A ladder of bounds on the lowest ¹A₁, ³B₂ and ¹B₂ levels of Li₂⁴⁺ beside two charges −1/2 (square, R = 0.8 bohr)

Two electrons move in the continuum around fixed point charges: Li(1), Li(2), X(1) and X(2) go round a square of side R, where R = 0.8. In atomic units Ĥ = h₁ + h₂ + 1/r₁₂, with h = −∇²/2 − 3/r_Li(1) − 3/r_Li(2) + (1/2)/r_X(1) + (1/2)/r_X(2). Energies omit the Coulomb energy among the centres, −2·(3/2)/0.8 + (1/4)/0.8 + 9/0.8 − 2·(3/2)/1.1314 ≈ 5.161. The point group is C2v, with Li(1) at (0, 0.40, 0.11), Li(2) at (0, −0.40, 0.11), X(1) at (0, −0.40, −0.69) and X(2) at (0, 0.40, −0.69). In each of the sectors ¹A₁ (totally symmetric), ³B₂ (transforming like y) and ¹B₂, the levels are E₀ ≤ E₁ ≤ …, with each multiplet counted once. Enclose E₀.

Bounds are rounded outwards (lower ones and ρ down, upper ones up). Percentage gaps come from the printed numbers.

The simplest bound drops the negative charges, which only repel the electrons, and unites the other centres. With the hydrogen-like g_A = −∇²/2 − 6/r_A, h ≥ (1/2)g_Li(1) + (1/2)g_Li(2), so dropping the electrons' own repulsion and filling each g's shells gives at least −36 for singlets (1s²) and −22.5 for triplets (1s 2s). The states of h below −0.63 are counted by the eigenvalues above 1 of its Birman–Schwinger kernel. Expanding that in 2024 Sturmians, with a bound on the rest, shows that eigenvalue number 31 is at most 0.966, so there are only 30: 13×a₁ + 7×b₂ + 7×b₁ + 3×a₂. Gaussian orbitals |i⟩ approximate those, and 2×b₂ + a₂ + 3×a₁ + b₁ more allow for correlation. Bounds on their residuals prove h ≥ Σ eᵢ|i⟩⟨i| − 0.63(1 − P), where P projects on all 37. These are the main ones used below, with their radius about the centre of |charge|, their mean inverse distance from each kind of centre (which shows where they sit) and their e:

orbital | √⟨r²⟩ | ⟨1/r_Li(1)⟩ | ⟨1/r_X(1)⟩ | e
1a₁ | 0.589 | 2.31 | 1.06 | −8.051
1b₂ | 0.772 | 2.17 | 0.99 | −5.200
2a₁ | 1.36 | 0.99 | 0.75 | −2.790
3a₁ | 1.6 | 0.81 | 0.79 | −2.320
2b₂ | 2.2 | 0.70 | 0.50 | −1.772
3b₂ | 2.2 | 0.57 | 0.58 | −1.403
4b₂ | 4.2 | 0.36 | 0.29 | −0.923

¹A₁ has 16·17/2 (a₁⊗a₁) + 9·10/2 (b₂⊗b₂) + 8·9/2 (b₁⊗b₁) + 4·5/2 (a₂⊗a₂) = 227 configurations. ³B₂ has 16·9 (a₁⊗b₂) + 8·4 (b₁⊗a₂) = 176 configurations. ¹B₂ has 16·9 (a₁⊗b₂) + 8·4 (b₁⊗a₂) = 176 configurations. Without repulsion a configuration has its bare energy, the sum of its e. A state with an electron outside P is only known to lie above −8.051 − 0.63 = −8.681, a ceiling on every bound from these orbitals. Bazley's projection restores part of the repulsion: by Cauchy–Schwarz, 1/r₁₂ is at least the operator that is (Q r₁₂ Q)⁻¹ on a set Q of configurations and 0 elsewhere, so that replacement lowers every level.

Alone in Q, a configuration is lifted by 1/⟨r₁₂⟩, which is less than its true ⟨1/r₁₂⟩, while the others stay at their bare energies. The lowest few are:

sector | configuration | bare | ⟨r₁₂⟩ | bare + 1/⟨r₁₂⟩ | ⟨1/r₁₂⟩
¹A₁ | (1a₁)² | −8.051 − 8.051 = −16.102 | 0.7357 | −14.74 | 1.79
¹A₁ | 1a₁ 2a₁ | −8.051 − 2.790 = −10.841 | 1.251 | −10.04 | 1.06
¹A₁ | (1b₂)² | −5.200 − 5.200 = −10.400 | 0.9590 | −9.36 | 1.50
¹A₁ | 1a₁ 3a₁ | −8.051 − 2.320 = −10.371 | 1.621 | −9.75 | 0.837
³B₂ | 1a₁ 1b₂ | −8.051 − 5.200 = −13.251 | 1.048 | −12.30 | 1.09
³B₂ | 1a₁ 2b₂ | −8.051 − 1.772 = −9.823 | 2.070 | −9.34 | 0.580
³B₂ | 1a₁ 3b₂ | −8.051 − 1.403 = −9.454 | 2.136 | −8.99 | 0.559
³B₂ | 1a₁ 4b₂ | −8.051 − 0.923 = −8.974 | 3.959 | −8.72 | 0.322
¹B₂ | 1a₁ 1b₂ | −8.051 − 5.200 = −13.251 | 0.6758 | −11.77 | 2.03
¹B₂ | 1a₁ 2b₂ | −8.051 − 1.772 = −9.823 | 2.061 | −9.34 | 0.654
¹B₂ | 1a₁ 3b₂ | −8.051 − 1.403 = −9.454 | 2.132 | −8.98 | 0.575
¹B₂ | 1a₁ 4b₂ | −8.051 − 0.923 = −8.974 | 3.957 | −8.72 | 0.346

With Q made of all configurations of the lowest orbitals (38 s in all), each sector's first two levels are bounded as follows:

orbitals | size of Q in ¹A₁ | E₀ ≥ | E₁ ≥ | size of Q in ³B₂ | E₀ ≥ | E₁ ≥ | size of Q in ¹B₂ | E₀ ≥ | E₁ ≥
1 | 1 | −14.743 | −10.841 | 0 | −13.251 | −9.823 | 0 | −13.251 | −9.823
2 | 2 | −14.688 | −10.841 | 1 | −12.297 | −9.823 | 1 | −11.772 | −9.823
3 | 3 | −14.683 | −10.841 | 1 | −12.297 | −9.823 | 1 | −11.772 | −9.823
4 | 5 | −14.672 | −10.371 | 2 | −12.294 | −9.823 | 2 | −11.770 | −9.823
6 | 10 | −14.646 | −10.033 | 6 | −12.275 | −9.454 | 6 | −11.734 | −9.454
9 | 18 | −14.646 | −10.030 | 13 | −12.271 | −9.327 | 13 | −11.726 | −9.306
13 | 34 | −14.642 | −10.005 | 21 | −12.271 | −9.327 | 21 | −11.726 | −9.306
30 | 153 | −14.630 | −9.995 | 112 | −12.263 | −9.315 | 112 | −11.712 | −9.292
33 | 179 | −14.595 | −9.971 | 140 | −12.220 | −9.295 | 140 | −11.627 | −9.264
37 | 227 | −14.514 | −9.939 | 176 | −12.200 | −9.292 | 176 | −11.531 | −9.252

For a normalized ψ of K symmetrized correlated Gaussians, λ = ⟨Ĥ⟩ is an upper bound and r = (Ĥ − λ)ψ is the residual. If λ < ρ ≤ E₁, then (Ĥ − E₀)(Ĥ − ρ) ≥ 0, which gives Temple's E₀ ≥ λ − ‖r‖²/(ρ − λ). Even with half its kinetic energy, h is certified to stay above −12.9. So with T the electrons' kinetic energy and any s > 0, Ĥ + c ≥ (T + s)/2 for c = 25.8 + s/2. Dividing the product by Ĥ + c discounts the residual's short wavelengths, and gives the weighted bound E₀ ≥ λ − μ(ρ + c)/(ρ − λ) for a certified μ ≥ 2⟨r|(T + s)⁻¹|r⟩. Both norms are rounded up far enough to cover the rounding of λ.

¹A₁ has ρ = −9.939, s = 5 and c = 28.3:

K | λ | ‖r‖² | μ | Temple's bound | weighted bound | seconds
4 | −14.339 | 31.3 | 0.167 | −21.46 | −15.036 | 0.1
8 | −14.392 | 21.1 | 0.0468 | −19.14 | −14.585 | 0.2
16 | −14.4090 | 9.59 | 0.00973 | −16.56 | −14.4490 | 0.6
32 | −14.41244 | 3.35 | 0.00141 | −15.162 | −14.41823 | 1.6
64 | −14.412921 | 1.78 | 0.000155 | −14.811 | −14.413558 | 5.0
128 | −14.4129727 | 0.660 | 1.66×10⁻⁵ | −14.561 | −14.4130409 | 18
256 | −14.4129777 | 0.367 | 2.97×10⁻⁶ | −14.4951 | −14.4129899 | 53

In the last row ρ − λ = 4.4739777, so the weighted bound subtracts 2.97×10⁻⁶·18.361/4.4739777 ≤ 0.0000122.

³B₂ has ρ = −9.292, s = 5 and c = 28.3:

K | λ | ‖r‖² | μ | Temple's bound | weighted bound | seconds
4 | −12.079 | 34.3 | 0.190 | −24.4 | −13.375 | 0.07
8 | −12.156 | 19.5 | 0.0407 | −18.97 | −12.427 | 0.2
16 | −12.1724 | 8.22 | 0.00763 | −15.03 | −12.2228 | 0.4
32 | −12.17519 | 3.65 | 0.00124 | −13.45 | −12.18337 | 0.9
64 | −12.175667 | 1.81 | 0.000134 | −12.804 | −12.176551 | 3.3
128 | −12.175712 | 0.825 | 1.71×10⁻⁵ | −12.462 | −12.175825 | 14
256 | −12.1757169 | 0.355 | 4.15×10⁻⁶ | −12.299 | −12.1757443 | 54

In the last row ρ − λ = 2.8837169, so the weighted bound subtracts 4.15×10⁻⁶·19.008/2.8837169 ≤ 0.0000274.

¹B₂ has ρ = −9.252, s = 5 and c = 28.3:

K | λ | ‖r‖² | μ | Temple's bound | weighted bound | seconds
4 | −11.263 | 32.0 | 0.213 | −27.2 | −13.281 | 0.09
8 | −11.345 | 18.8 | 0.0657 | −20.33 | −11.943 | 0.2
16 | −11.368 | 10.1 | 0.0146 | −16.15 | −11.500 | 0.4
32 | −11.3741 | 5.87 | 0.00247 | −14.15 | −11.3963 | 1.2
64 | −11.37503 | 2.14 | 0.000307 | −12.39 | −11.37779 | 3.7
128 | −11.375137 | 0.853 | 3.59×10⁻⁵ | −11.777 | −11.375460 | 13
256 | −11.3751479 | 0.518 | 6.36×10⁻⁶ | −11.620 | −11.3752050 | 51

In the last row ρ − λ = 2.1231479, so the weighted bound subtracts 6.36×10⁻⁶·19.048/2.1231479 ≤ 0.0000571.

Here are the lower bounds together. In brackets is each one's gap to the best upper bound, relative to the ionization energy (the ion's ground energy, from a separate trial function, less this level's upper bound: −8.049 + 14.412 = 6.363 for ¹A₁, −8.049 + 12.175 = 4.126 for ³B₂, −8.049 + 11.375 = 3.326 for ¹B₂).

method | ¹A₁ | ³B₂ | ¹B₂
united positive centres | −36 (339%) | −22.5 (250%) | −36 (740%)
bare | −16.102 (27%) | −13.251 (26%) | −13.251 (56%)
Bazley, one configuration | −14.743 (5.2%) | −12.297 (2.9%) | −11.772 (12%)
Bazley, 37 orbitals | −14.514 (1.6%) | −12.200 (0.59%) | −11.531 (4.7%)
Temple | −14.4951 (1.3%) | −12.299 (3.0%) | −11.620 (7.4%)
weighted | −14.4129899 (0.00019%) | −12.1757443 (0.00066%) | −11.3752050 (0.0017%)
E₀ ∈ | [−14.4129899, −14.4129777] | [−12.1757443, −12.1757169] | [−11.3752050, −11.3751479]

³B₂ − ¹A₁ is in [2.2372334, 2.2372730], and the first row whose bound on ³B₂ proves that order is "bare". ¹B₂ − ¹A₁ is in [3.0377727, 3.0378420], and the first row whose bound on ¹B₂ proves that order is "bare". The lowest triplet is ³B₂, as the same methods give ³B₁ ≥ −10.097, ³A₁ ≥ −10.035 and ³A₂ ≥ −9.011. The last trial functions have these means, which are not bounds (Σ runs over the electrons, and equivalent centres are averaged):

state | kinetic energy | r₁₂ | 1/r₁₂ | Σ1/r_Li(1) | Σ1/r_X(1)
¹A₁ | 8.837 | 0.814 | 1.582 | 4.488 | 2.096
³B₂ | 11.019 | 1.09 | 1.047 | 4.378 | 2.025
¹B₂ | 9.705 | 0.806 | 1.706 | 4.130 | 1.996